Handy–Bessis bounds for the well 2 cosh 3x + 12 cosh 2x + 10 cosh x

A particle on the whole line has H = p² + V, with V = 2 cosh 3x + 12 cosh 2x + 10 cosh x and ħ = 2m = 1. Bound the lowest level, E₀.

Bounds, including derived ones, are rounded outwards (lower ones down, upper ones up). Widths and widening factors come from the printed numbers.

In z = eˣ the potential is z³ + 6z² + 5z + 5z⁻¹ + 6z⁻² + z⁻³, and a prime is d/dx = z d/dz. The lowest state has no node, so μₜ = ∫zᵗψ dx are the moments of a positive measure. For a test function h, (H − E)h = R with
  R = −h″ + (z³ + 6z² + 5z + 5z⁻¹ + 6z⁻² + z⁻³ − E)h.
At E = E₀, ∫Rψ dx = 0. Taking h = zᵗ for any integer t gives
  μₜ₊₃ + 6μₜ₊₂ + 5μₜ₊₁ − [t² + E]μₜ + 5μₜ₋₁ + 6μₜ₋₂ + μₜ₋₃ = 0
With μ₀ = 1 and μ₋ₜ = μₜ, in terms of E, μ₁ and μ₂,
  μ₃ = 0.5E − 5μ₁ − 6μ₂
  μ₄ = −5 − 3E + 25μ₁ + Eμ₁ + 30μ₂
  μ₅ = 24 + 15.5E − 131μ₁ − 6Eμ₁ − 146μ₂ + Eμ₂
  μ₆ = −120 − 73.5E + 0.5E² + 610μ₁ + 26Eμ₁ + 667μ₂ − 12Eμ₂
  μ₇ = 520 + 308E − 6E² − 2581μ₁ − 85Eμ₁ + E²μ₁ − 2768μ₂ + 97Eμ₂

Their Hankel matrix must be positive, also when weighted by z. Where that fails, some h has R > 0, which the integral above forbids at E₀. At E = 27,
  h = z² − 5z + 8.6 − 5z⁻¹ + z⁻²
  h″ = 4z² − 5z − 5z⁻¹ + 4z⁻²
  R = z⁵ + z⁴ − 16.4z³ − 9.4z² + 159z − 270.2 + 159z⁻¹ − 9.4z⁻² − 16.4z⁻³ + z⁻⁴ + z⁻⁵
R is positive for z > 0, with minimum 0.20 at z ≈ 1.00. As h > 0 too, the local energy E + R/h exceeds E, and E₀ > 27 (Barta).
At E = 30.33,
  h = z⁶ − 20z⁵ + 172z⁴ − 833z³ + 2500.5z² − 4823.3z + 6015.17 − 4823.3z⁻¹ + 2500.5z⁻² − 833z⁻³ + 172z⁻⁴ − 20z⁻⁵ + z⁻⁶
  h″ = 36z⁶ − 500z⁵ + 2752z⁴ − 7497z³ + 10002z² − 4823.3z − 4823.3z⁻¹ + 10002z⁻² − 7497z⁻³ + 2752z⁻⁴ − 500z⁻⁵ + 36z⁻⁶
  R = z⁹ − 14z⁸ + 57z⁷ + 32.67z⁶ − 525.9z⁵ − 2048.06z⁴ + 23080.76z³ − 81843.945z² + 162427.039z − 202333.1061 + 162427.039z⁻¹ − 81843.945z⁻² + 23080.76z⁻³ − 2048.06z⁻⁴ − 525.9z⁻⁵ + 32.67z⁻⁶ + 57z⁻⁷ − 14z⁻⁸ + z⁻⁹
R is positive for z > 0, with minimum 0.022 at z ≈ 1.00. Also h > 0, so E₀ > 30.33.
At E = 34,
  h = z³ − 9z² + 30.2z − 45.4 + 30.2z⁻¹ − 9z⁻² + z⁻³
  h″ = 9z³ − 36z² + 30.2z + 30.2z⁻¹ − 36z⁻² + 9z⁻³
  R = z⁶ − 3z⁵ − 18.8z⁴ + 47.8z³ + 255.8z² − 1150.8z + 1739.6 − 1150.8z⁻¹ + 255.8z⁻² + 47.8z⁻³ − 18.8z⁻⁴ − 3z⁻⁵ + z⁻⁶
R is positive for z > 0, with minimum 0.27 at z ≈ 0.643 and 1.56. Here h changes sign at z ≈ 0.491 and 2.04. Kept only where h < 0, so that hR < 0, the test function is a trial state of energy below E, so E₀ < 34.
At E = 30.8,
  h = z⁵ − 15z⁴ + 96z³ − 338.8z² + 714.8z − 918.6 + 714.8z⁻¹ − 338.8z⁻² + 96z⁻³ − 15z⁻⁴ + z⁻⁵
  h″ = 25z⁵ − 240z⁴ + 864z³ − 1355.2z² + 714.8z + 714.8z⁻¹ − 1355.2z⁻² + 864z⁻³ − 240z⁻⁴ + 25z⁻⁵
  R = z⁸ − 9z⁷ + 11z⁶ + 106.4z⁵ − 131z⁴ − 2213.6z³ + 10958.44z² − 24506.64z + 31567.28 − 24506.64z⁻¹ + 10958.44z⁻² − 2213.6z⁻³ − 131z⁻⁴ + 106.4z⁻⁵ + 11z⁻⁶ − 9z⁻⁷ + z⁻⁸
R is positive for z > 0, with minimum 0.030 at z ≈ 0.748 and 1.34. Here h changes sign at z ≈ 0.420 and 2.38, so E₀ < 30.8.
The table has the best bounds found as more moments are used, each with an exactly checked h. Diagonalization guides the search for E. The interval's width is relative to the first excitation energy, E₁ − E₀ ≈ 13.5.

moments | matrix size | E₀ | width | seconds
z⁻³ to z³ | 4 | ≥ 23.9 | — | 0.02
z⁻⁴ to z⁴ | 5 | ≥ 23.9 | — | 0.03
z⁻⁵ to z⁵ | 6 | ≥ 28.0 | — | 0.03
z⁻⁶ to z⁶ | 7 | [28.0, 32.7] | 0.35 | 0.03
z⁻⁷ to z⁷ | 8 | [29.8, 32.7] | 0.21 | 0.04
z⁻⁸ to z⁸ | 9 | [29.8, 30.72] | 0.068 | 0.05
z⁻¹⁰ to z¹⁰ | 11 | [30.36, 30.490] | 0.0096 | 0.07
z⁻¹² to z¹² | 13 | [30.443, 30.4596] | 0.0012 | 0.1
z⁻¹⁴ to z¹⁴ | 15 | [30.4540, 30.45593] | 1.4×10⁻⁴ | 0.1
z⁻¹⁶ to z¹⁶ | 17 | [30.45531, 30.455520] | 1.6×10⁻⁵ | 0.2

With moments from z⁻⁸ to z⁸: leaving out the matrix weighted by z widens the interval to [29.5, 30.72], by a factor of 1.3.

Let E* be the lowest level for V = 2 cosh 3x + 6 cosh 2x + 10 cosh x. With test functions h,
  R = −h″ + (z³ + 3z² + 5z + 5z⁻¹ + 3z⁻² + z⁻³ − E)h
  μₜ₊₃ + 3μₜ₊₂ + 5μₜ₊₁ − [t² + E]μₜ + 5μₜ₋₁ + 3μₜ₋₂ + μₜ₋₃ = 0
  μ₃ = 0.5E − 5μ₁ − 3μ₂
  μ₄ = −5 − 1.5E + 13μ₁ + Eμ₁ + 3μ₂
  μ₅ = 12 + 2E − 20μ₁ − 3Eμ₁ + 10μ₂ + Eμ₂
At E = 22.8,
  h = z⁴ − 12z³ + 59z² − 149.8z + 206 − 149.8z⁻¹ + 59z⁻² − 12z⁻³ + z⁻⁴
  h″ = 16z⁴ − 108z³ + 236z² − 149.8z − 149.8z⁻¹ + 236z⁻² − 108z⁻³ + 16z⁻⁴
  R = z⁷ − 9z⁶ + 28z⁵ − 71.6z⁴ + 438.2z³ − 1919z² + 4464.84z − 5864.8 + 4464.84z⁻¹ − 1919z⁻² + 438.2z⁻³ − 71.6z⁻⁴ + 28z⁻⁵ − 9z⁻⁶ + z⁻⁷
R is positive for z > 0, with minimum 0.080 at z ≈ 1.00. Also h > 0, so E* > 22.8.
At E = 23.7,
  h = z⁵ − 16z⁴ + 109z³ − 406.7z² + 895z − 1171.12 + 895z⁻¹ − 406.7z⁻² + 109z⁻³ − 16z⁻⁴ + z⁻⁵
  h″ = 25z⁵ − 256z⁴ + 981z³ − 1626.8z² + 895z + 895z⁻¹ − 1626.8z⁻² + 981z⁻³ − 256z⁻⁴ + 25z⁻⁵
  R = z⁸ − 13z⁷ + 66z⁶ − 208.4z⁵ + 860.1z⁴ − 4160.92z³ + 13620.23z² − 27406.3z + 34483.344 − 27406.3z⁻¹ + 13620.23z⁻² − 4160.92z⁻³ + 860.1z⁻⁴ − 208.4z⁻⁵ + 66z⁻⁶ − 13z⁻⁷ + z⁻⁸
R is positive for z > 0, with minimum 0.070 at z ≈ 0.753 and 1.33. Here h changes sign at z ≈ 0.380 and 2.63, so E* < 23.7.
Moments from z⁻¹⁶ to z¹⁶ put E* in [23.41087, 23.410981], and E* − E₀ in [−7.044650, −7.044329].